18 free fermions in a floor plan of six rectangles

A B · ·
C D E F

The lettered columns are 1, 1, 2 and 2 wide, and the rows, from the top, 2 and 1 high. Spinless fermions fill the lowest 18 levels λₙ of the continuum −∇² in their union, which has hard walls. Bound each level and the total energy. Which level is sin πx sin πy?

Bounds are rounded outwards (lower ones down, upper ones up). Gaps and percentages come from the printed bounds.

With area 10, the Li–Yau bound on the sum is 2π×18²/10 ≥ 203.5. Cutting the region into rectangles, and freeing each side that isn't entirely wall, lowers every level. A rectangle's levels are π² times the sum of (half-waves/length)² along x and y:

piece | size | hard on | levels/π²
AB | 2×2 | left, right, top | (1/2)² + (1/4)² = 5/16; (1/2)² + (3/4)² = 13/16; 1 + (1/4)² = 17/16; 1 + (3/4)² = 25/16; (1/2)² + (5/4)² = 29/16; (3/2)² + (1/4)² = 37/16; 1 + (5/4)² = 41/16; (3/2)² + (3/4)² = 45/16; too high: (1/2)² + (7/4)² = 53/16
CD | 2×1 | left, bottom | (1/4)² + (1/2)² = 5/16; (3/4)² + (1/2)² = 13/16; (5/4)² + (1/2)² = 29/16; (1/4)² + (3/2)² = 37/16; (3/4)² + (3/2)² = 45/16; too high: (7/4)² + (1/2)² = 53/16
EF | 4×1 | right, bottom, top | (1/8)² + 1 = 65/64; (3/8)² + 1 = 73/64; (5/8)² + 1 = 89/64; (7/8)² + 1 = 113/64; (9/8)² + 1 = 145/64; too high: (11/8)² + 1 = 185/64

Hard partitions raise every level:

piece | size | levels/π²
ABCD | 2×3 | (1/2)² + (1/3)² = 13/36; (1/2)² + (2/3)² = 25/36; 1 + (1/3)² = 10/9; (1/2)² + 1 = 5/4; 1 + (2/3)² = 13/9; 1 + 1 = 2; (1/2)² + (4/3)² = 73/36; (3/2)² + (1/3)² = 85/36; (3/2)² + (2/3)² = 97/36; 1 + (4/3)² = 25/9; (1/2)² + (5/3)² = 109/36; (3/2)² + 1 = 13/4; too high: 1 + (5/3)² = 34/9
EF | 4×1 | (1/4)² + 1 = 17/16; (1/2)² + 1 = 5/4; (3/4)² + 1 = 25/16; 1 + 1 = 2; (5/4)² + 1 = 41/16; (3/2)² + 1 = 13/4; too high: (1/4)² + 2² = 65/16

Crouzeix–Raviart levels μₙ on triangles of diameter at most h give 1/λₙ ≤ 1/μₙ + (0.1893h)² (Liu). This proves λ₂₁ ≥ 38.1, which lets the Lehmann–Goerisch method turn 20 piecewise polynomial Ritz functions into lower bounds. Level by level, there are four lower bounds and two upper ones:

n | ≥ cut | ≥ enclosing 6×3 box | ≥ Liu | ≥ Lehmann | ≤ Ritz | ≤ partitioned
1 | 3.08 | 1.37 | 3.47 | 3.4824 | 3.4825 | 3.57
2 | 3.08 | 2.19 | 6.56 | 6.5992 | 6.5993 | 6.86
3 | 8.01 | 3.56 | 9.77 | 9.8658 | 9.8659 | 10.49
4 | 8.01 | 4.66 | 10.50 | 10.5838 | 10.5839 | 10.97
5 | 10.02 | 5.48 | 11.56 | 11.6479 | 11.6480 | 12.34
6 | 10.48 | 5.48 | 12.24 | 12.3370 | 12.3371 | 12.34
7 | 11.25 | 6.85 | 13.16 | 13.2650 | 13.2652 | 14.26
8 | 13.72 | 7.95 | 14.84 | 14.9595 | 14.9597 | 15.43
9 | 15.42 | 8.77 | 17.29 | 17.4576 | 17.4577 | 19.74
10 | 17.42 | 10.14 | 19.53 | 19.7391 | 19.7393 | 19.74
11 | 17.88 | 10.96 | 19.73 | 19.9709 | 19.9710 | 20.02
12 | 17.88 | 10.96 | 21.56 | 21.8681 | 21.8683 | 23.31
13 | 22.36 | 11.24 | 23.45 | 23.7776 | 23.7780 | 25.30
14 | 22.82 | 12.33 | 25.55 | 25.9294 | 25.9301 | 26.60
15 | 22.82 | 14.25 | 26.64 | 27.0363 | 27.0370 | 27.42
16 | 25.29 | 14.25 | 28.80 | 29.2710 | 29.2727 | 29.89
17 | 27.75 | 14.53 | 29.26 | 29.8151 | 29.8158 | 32.08
18 | 27.75 | 16.72 | 31.52 | 32.0724 | 32.0770 | 32.08

Below, bracketing sums the cut and partitioned columns, and the finer Liu row and the last row sum theirs. The other rows are separate runs. Rows with a polynomial degree use Lehmann–Goerisch and Ritz, on meshes that are plain or graded towards the re-entrant corners. Liu's totals are compared with the last upper bound.

method | size | total ≥ | total ≤ | gap/upper | time
bracketing | 3 and 2 pieces | 285 | 343 | 17% | –
Liu, h = 0.45 | 540 edges | 275.2 | – | 17% | 50 ms
Liu, h = 0.11 | 9072 edges | 325.4 | – | 1.3% | 1.0 s
degree 2 | 157 functions | no bound, as Ritz value 20 is 40.46 | 346.4 | – | 9 ms
degree 3 | 379 functions | 325.4 | 330.8 | 1.6% | 30 ms
degree 3, graded | 499 functions | 327.1 | 330.6 | 1.1% | 40 ms
degree 5, graded | 1791 functions | 329.678 | 329.689 | 0.0033% | 0.1 s

The function sin πx sin πy vanishes on every grid line, so 2π² = 19.739… is an exact level. Only the enclosure of λ₁₀ contains it, so it is that level, and simple. It has 10 nodal domains, which is all that Courant's theorem allows.